The anatomy of a DQG certificate for nitrous acid (HONO) with its H–O1–N–O2 dihedral at 90°, (6e, 6o)

The model geometry is planar Cs, with these bond lengths in Å: N–O1 1.34; N–O2 1.18; O1–H 0.98. Angles: O2–N–O1 114°, H–O1–N 106°. Dihedral: H–O1–N–O2 0°. From there the two halves turn rigidly about N–O1, until the dihedral H–O1–N–O2 is 90°. H is the Coulomb Hamiltonian of 6 electrons in the 6 natural orbitals of a singlet CASSCF/def2-SVP solution, with 9 inner orbitals kept full. This finite model is defined by its integrals in double precision, and its lower bounds say nothing about the continuum.

Orbitals (main atomic weights):
1: σ(O1–H); O1 2p 64%, H 1s 25%
2: σ(N–O1); O1 2p 54%, N 2p 37%
3: π(N–O2); O2 2p 58%, N 2p 39%
4: π*(N–O2); N 2p 55%, O2 2p 41%
5: σ*(N–O1); N 2p 40%, O1 2p 31%
6: σ*(O1–H); H 1s 59%, O1 2p 23%, non-valence 11%

The determinant Φ with occupations |222000⟩ lies at −204.4518 hartree. E is H's lowest singlet eigenvalue, in millihartree (mEh) from there, and −E will be called the correlation energy. Which spin and symmetry blocks of the D, Q and G conditions carry the lower bound, and which squares hold its slack?

Energy bounds are rounded outwards (lower ones down, upper ones up). The gaps and percentages that follow come from the printed numbers, except the channels' shares in Φ and Ψ, which are rounded to add up to 100%.

⟨H⟩ is linear in the one- and two-electron density matrices (the moments), so its minimum under conditions that every state obeys is a lower bound, here certified in interval arithmetic. The minimizing moments are called the optimum. With annihilators a, occupations n = a†a and their total N, ⟨B†B⟩ ≥ 0 for any linear combination B of monomials aa (D), a†a† (Q) or a†a (G). For aaa (T1) or a†aa (T2), the three-electron terms cancel in ⟨B†B + BB†⟩ ≥ 0. T2′ is ⟨B†B + CC†⟩ ≥ 0, where C is of type a†aa and B adds single annihilators to it. The moments are spin-invariant, and obey the sum rules ⟨X(N − 6)⟩ = ⟨XS_z⟩ = 0 for X = 1 or a†a. So the 6 electrons form 6 singlet and 9 triplet pairs, as do the 6 holes. The singlet operators are P(p,q) = (a_p↑a_q↓ + a_q↑a_p↓)/√2, P(p,p) = a_p↑a_p↓ and C(p,q) = (a†_p↑a_q↑ + a†_p↓a_q↓)/√2, and the triplets are represented by R(p,q) = a_p↑a_q↑ and M(p,q) = a†_p↑a_q↓. Each condition thus splits into a singlet and a triplet channel, which are matrices with a row for each operator.

Full CI (175 singlet functions) gives a state Ψ with the leading weights |222000⟩ 0.922, |220200⟩ 0.051, |202020⟩ 0.011, |022002⟩ 0.0070, |112011⟩ 0.0029, |112110⟩ 0.0015 and occupations 1.977, 1.970, 1.894, 0.107, 0.030, 0.022. Ψ proves E ≤ −107.2360 and is numerically exact, so a lower bound's gap to that is its own slack. DQG gives E ≥ −113.11 in 0.4 s, a gap of 5.874 mEh, or 5.5% of the correlation energy.

The multipliers found write H − L = Σ w B†B, with L the bound and w ≥ 0 in mEh, up to the sum rules and the spin average. So in Φ the squares add up to −L = 113.11 mEh. These are the largest, with the leading terms of each normalized B (all such details are uncertified).
block | terms of B that annihilate Φ | its other terms | w | ⟨B†B⟩ in Φ | product
G singlet | 0.71 C(2,5) − 0.44 C(1,6) − 0.26 C(4,4) + … | −0.25 C(3,3) + 0.21 C(1,1) + 0.11 C(5,2) − 0.08 C(6,1) + 0.05 C(2,2) + … | 1562 | 0.021 | 32.8
G singlet | 0.67 C(3,4) − 0.35 C(4,4) − 0.31 C(2,5) + … | −0.36 C(3,3) + 0.23 C(2,2) + 0.16 C(4,3) + 0.14 C(1,1) − 0.06 C(5,2) + … | 740 | 0.031 | 22.9
G triplet | 0.86 M(2,5) − 0.34 M(1,6) + 0.18 M(4,4) + … | −0.10 M(5,2) + 0.05 M(6,1) + 0.02 M(4,3) − 0.02 M(5,1) + … | 708 | 0.015 | 10.6
G triplet | 0.80 M(3,4) − 0.43 M(1,6) − 0.22 M(2,5) + … | −0.19 M(4,3) + 0.04 M(6,1) + 0.04 M(5,2) + … | 241 | 0.041 | 9.88
That is 67% of the sum.

In Ψ they add up to the gap, and the bound would be exact if every B annihilated Ψ. These are the largest there.
block | terms of B that annihilate Φ | its other terms | w | ⟨B†B⟩ in Ψ | product
G singlet | 0.78 C(1,6) + 0.31 C(2,5) + 0.29 C(6,6) + … | 0.24 C(1,1) − 0.16 C(2,2) − 0.08 C(3,3) + 0.06 C(6,1) − 0.04 C(4,3) + … | 1117 | 0.00058 | 0.648
G singlet | 0.71 C(2,5) − 0.44 C(1,6) − 0.26 C(4,4) + … | −0.25 C(3,3) + 0.21 C(1,1) + 0.11 C(5,2) − 0.08 C(6,1) + 0.05 C(2,2) + … | 1562 | 0.00038 | 0.594
G singlet | 0.54 C(5,6) − 0.42 C(4,5) − 0.38 C(2,1) + … | 0.14 C(2,2) − 0.07 C(3,3) − 0.07 C(1,1) + … | 89.6 | 0.0063 | 0.564
G singlet | 0.45 C(2,5) + 0.37 C(1,2) − 0.35 C(6,6) + … | −0.32 C(1,1) + 0.25 C(2,2) + 0.07 C(3,3) + … | 389 | 0.0011 | 0.428
That is 38% of the sum.

Each channel's share of those two sums, over all its squares before rounding, and the bound without it:
channel | rows | in Φ | in Ψ | E ≥ without it | factor on the gap
D singlet | 21 | 9% | 4% | −115.29 | ×1.37
D triplet | 15 | < 1% | 7% | −113.23 | ×1.02
Q singlet | 21 | 8% | 7% | −114.94 | ×1.31
Q triplet | 15 | < 1% | 4% | −113.27 | ×1.03
G singlet | 36 | 62% | 60% | −286.1 | ×30.5
G triplet | 36 | 21% | 18% | −119.08 | ×2.02

Without the G singlet, the optimum violates G, for example on orbitals 2 [σ(N–O1)], 4 [π*(N–O2)], 5 [σ*(N–O1)] and 6 [σ*(O1–H)]. Take B₁ = n₄↑, B₂ = n₆↓ and B₃ = a†₂↑a₅↑.
rounded mean of | Ψ | optimum
B₁†B₁ = n₄↑ | 0.054 | 0.153
B₂†B₂ = n₆↓ | 0.011 | 0.137
B₃†B₃ = (1−n₂↑)n₅↑ = n₅↑ − n₂↑n₅↑ | 0.014 | 0.074
B₁†B₂ = n₄↑n₆↓ | 0.001 | 0.124
B₁†B₃ = n₄↑a†₂↑a₅↑ | 0.001 | 0.056
B₂†B₃ = n₆↓a†₂↑a₅↑ | 0.000 | −0.058
For B = B₁ − B₂ − B₃, the last column gives ⟨B†B⟩ = 0.153 + 0.137 + 0.074 − 2×0.124 − 2×0.056 − 2×0.058 = −0.112, against 0.075 in Ψ.

Without the G triplet, the optimum violates G, for example on orbitals 2 [σ(N–O1)] and 5 [σ*(N–O1)]. Take B₁ = a†₂↑a₂↓ and B₂ = a†₅↑a₅↓.
rounded mean of | Ψ | optimum
B₁†B₁ = (1−n₂↑)n₂↓ = n₂↓ − n₂↑n₂↓ | 0.003 | 0.001
B₂†B₂ = (1−n₅↑)n₅↓ = n₅↓ − n₅↑n₅↓ | 0.003 | 0.001
B₁†B₂ = a†₂↓a₂↑a†₅↑a₅↓ = a†₂↓a†₅↑a₅↓a₂↑ | −0.002 | −0.005
In the last column the cross term's size exceeds the Cauchy–Schwarz limit √(0.001×0.001) = 0.001. For B = B₁ + B₂, ⟨B†B⟩ = 0.001 + 0.001 − 2×0.005 = −0.008, against 0.002 in Ψ.

Without the D singlet, the optimum violates D, for example on orbitals 3 [π(N–O2)], 4 [π*(N–O2)] and 5 [σ*(N–O1)]. Take B₁ = a₃↓a₃↑, B₂ = a₄↓a₄↑ and B₃ = a₅↓a₅↑.
rounded mean of | Ψ | optimum
B₁†B₁ = n₃↑n₃↓ | 0.946 | 0.945
B₂†B₂ = n₄↑n₄↓ | 0.052 | 0.054
B₃†B₃ = n₅↑n₅↓ | 0.012 | 0.013
B₁†B₂ = a†₃↑a†₃↓a₄↓a₄↑ | −0.222 | −0.225
B₁†B₃ = a†₃↑a†₃↓a₅↓a₅↑ | −0.003 | −0.025
B₂†B₃ = a†₄↑a†₄↓a₅↓a₅↑ | 0.001 | −0.009
For B = B₁ + 4B₂ + 3B₃, the last column gives ⟨B†B⟩ = 0.945 + 16×0.054 + 9×0.013 − 8×0.225 − 6×0.025 − 24×0.009 = −0.240, against 0.116 in Ψ.

Without the Q singlet, the optimum violates Q, for example on orbitals 1 [σ(O1–H)], 3 [π(N–O2)] and 4 [π*(N–O2)]. Take B₁ = a†₁↑a†₁↓ and B₂ = a†₃↑a†₄↓.
rounded mean of | Ψ | optimum
B₁†B₁ = (1−n₁↑)(1−n₁↓) = 1 − n₁↑ − n₁↓ + n₁↑n₁↓ | 0.008 | 0.009
B₂†B₂ = (1−n₃↑)(1−n₄↓) = 1 − n₃↑ − n₄↓ + n₃↑n₄↓ | 0.001 | 0.000
B₁†B₂ = a₁↓a₁↑a†₃↑a†₄↓ = a†₃↑a†₄↓a₁↓a₁↑ | 0.000 | −0.011
In the last column B₂ has a mean square of about zero, which by Cauchy–Schwarz leaves no room for such a cross term. For B = B₁ + B₂, ⟨B†B⟩ = 0.009 + 0.000 − 2×0.011 = −0.013, against 0.009 in Ψ.

Adding three-index channels to DQG, one at a time:
added | rows | E ≥ | gap closed | seconds
T1 doublet | 70 | −108.353 | 81% | 0.6
T1 quartet | 20 | −112.06 | 18% | 0.3
T2′ doublet | 222 | −107.4161 | 97% | 2.0
T2′ quartet | 90 | −108.470 | 79% | 0.4
all four | 402 | −107.4126 | 97% | 3.0